Sharing out the kinetic energy in H₈⁷⁺ as a centred heptagon

Nucleus 1 (charge 1) is at (0,0,0); nuclei 2–8 (charge 1) are at height z = 0, 2.5 from the z axis, at azimuths 0°, 360/7°, …, 2160/7°. They are held fixed. An electron in ℝ³, at distances r₁, …, r₈ from them, has H = −½Δ − 1/r₁ − … − 1/r₈ in atomic units. How well do fragments of fewer than 8 nuclei bound its ground energy E from below?

Bounds are rounded outwards (lower ones down, upper ones up). Gaps, and the percentages of them closed, come from the printed bounds.

The point group D₇h makes the sites within {2–8} equivalent. The distances are
site | to 1 | to 2 | to 3 | to 4 | to 5 | to 6 | to 7 | to 8
1 | 0 | 2.5 | 2.5 | 2.5 | 2.5 | 2.5 | 2.5 | 2.5
2 | 2.5 | 0 | 2.17 | 3.91 | 4.87 | 4.87 | 3.91 | 2.17

If H is an average of Hamiltonians with charges on fewer sites, E is at least the average of their ground energies, since H's ground state is a trial state for each of these fragments. If each fragment's weight is shared among its images under D₇h, it's enough to match the total charges 1 on {1} and 7 on {2–8}. Single atoms do best with charge 8 each and the weights 1/8 and 7/8, which gives E ≥ −32. For more sites, a search with linear programs picks weights, and charges in steps of 0.5. Beyond pairs it skips some sets of sites, favouring the most spread out. Pairs are certified in spheroidal coordinates, larger fragments by Birman–Schwinger.

With nearest-neighbour pairs:
−½Δ − 4/r₁ − 4/r₂ (sites 2.5 apart) ≥ −9.61, weight 1/4
−½Δ − 4/r₂ − 4/r₃ (sites 2.17 apart) ≥ −9.87, weight 3/4
The charges add up: (1/4)(4) = 1 on {1}; (1/4)(4) + (3/4)(8) = 7 on {2–8}. So E ≥ −(1/4)(9.61) − (3/4)(9.87) ≥ −9.81.

With all pairs:
−½Δ − 4/r₁ − 4/r₂ (sites 2.5 apart) ≥ −9.61, weight 1/4
−½Δ − 4/r₂ − 4/r₅ (sites 4.87 apart) ≥ −8.83, weight 3/4
The charges add up: (1/4)(4) = 1 on {1}; (1/4)(4) + (3/4)(8) = 7 on {2–8}. So E ≥ −(1/4)(9.61) − (3/4)(8.83) ≥ −9.03.

With triples:
−½Δ − 3/r₁ − 3/r₂ − 3/r₅ (sites 2.5, 2.5, 4.87 apart) ≥ −6.95, weight 1/3
−½Δ − 2.5/r₂ − 2.5/r₄ − 2.5/r₆ (sites 3.91, 4.87, 3.91 apart) ≥ −4.47, weight 2/3
The charges add up: (1/3)(3) = 1 on {1}; (1/3)(6) + (2/3)(7.5) = 7 on {2–8}. So E ≥ −(1/3)(6.95) − (2/3)(4.47) ≥ −5.30.

With quadruples:
−½Δ − 1.5/r₁ − 2/r₂ − 2/r₄ − 2/r₆ (sites 2.5, 2.5, 2.5, 3.91, 4.87, 3.91 apart) ≥ −3.75, weight 8/17
−½Δ − 2.5/r₁ − 2.5/r₂ − 2.5/r₄ − 2.5/r₆ ≥ −6.18, weight 2/17
−½Δ − 2/r₂ − 2/r₃ − 2/r₅ − 2/r₆ (sites 2.17, 4.87, 4.87, 3.91, 4.87, 2.17 apart) ≥ −4.00, weight 7/17
The charges add up: (8/17)(1.5) + (2/17)(2.5) = 1 on {1}; (8/17)(6) + (2/17)(7.5) + (7/17)(8) = 7 on {2–8}. So E ≥ −(8/17)(3.75) − (2/17)(6.18) − (7/17)(4.00) ≥ −4.14.

All 8 nuclei together, with 20 Sturmian shells each, give −3.3379 ≤ E ≤ −3.3361 in 2.4 s. Gaps are measured from −3.3361.
fragments | site sets tried | lower | gap/(−E) | previous gap closed | added time
atoms | 2 | −32 | 859% | – | –
nearest-neighbour pairs | 2 | −9.81 | 194% | 77% | 0.2 s
all pairs | 4 | −9.03 | 171% | 12% | 0.2 s
triples | 6 | −5.30 | 59% | 66% | 14 s
quadruples | 6 | −4.14 | 24% | 59% | 24 s

By weight, the chosen pairs are 4.28 apart, against 3.36 over all 28 pairs. Searching again without one pair and its equivalents takes −9.03 to −10.85 for {1,2} and −9.18 for {2,5}. The pair bound lets each fragment choose its own state, with these uncertified moments:
state | ⟨−½Δ⟩ | ⟨1/r⟩ at 1 | ⟨1/r⟩ at 2–8
{1,2}, charges 4, 4 | 7.94 | 2.19 | 2.19
{2,5}, charges 4, 4 | 8.00 | – | 2.10
all 8 | 0.57 | 0.975 | 0.419
On average they pay 7.99 of kinetic energy for 17.0 of attraction, where the real state pays 0.57 for 3.9.

The nuclei repel by at least 9.253, so the −9.03 from all pairs, unlike the atoms' bound, puts this geometry above −0.5, the energy of hydrogen and 7 distant bare nuclei.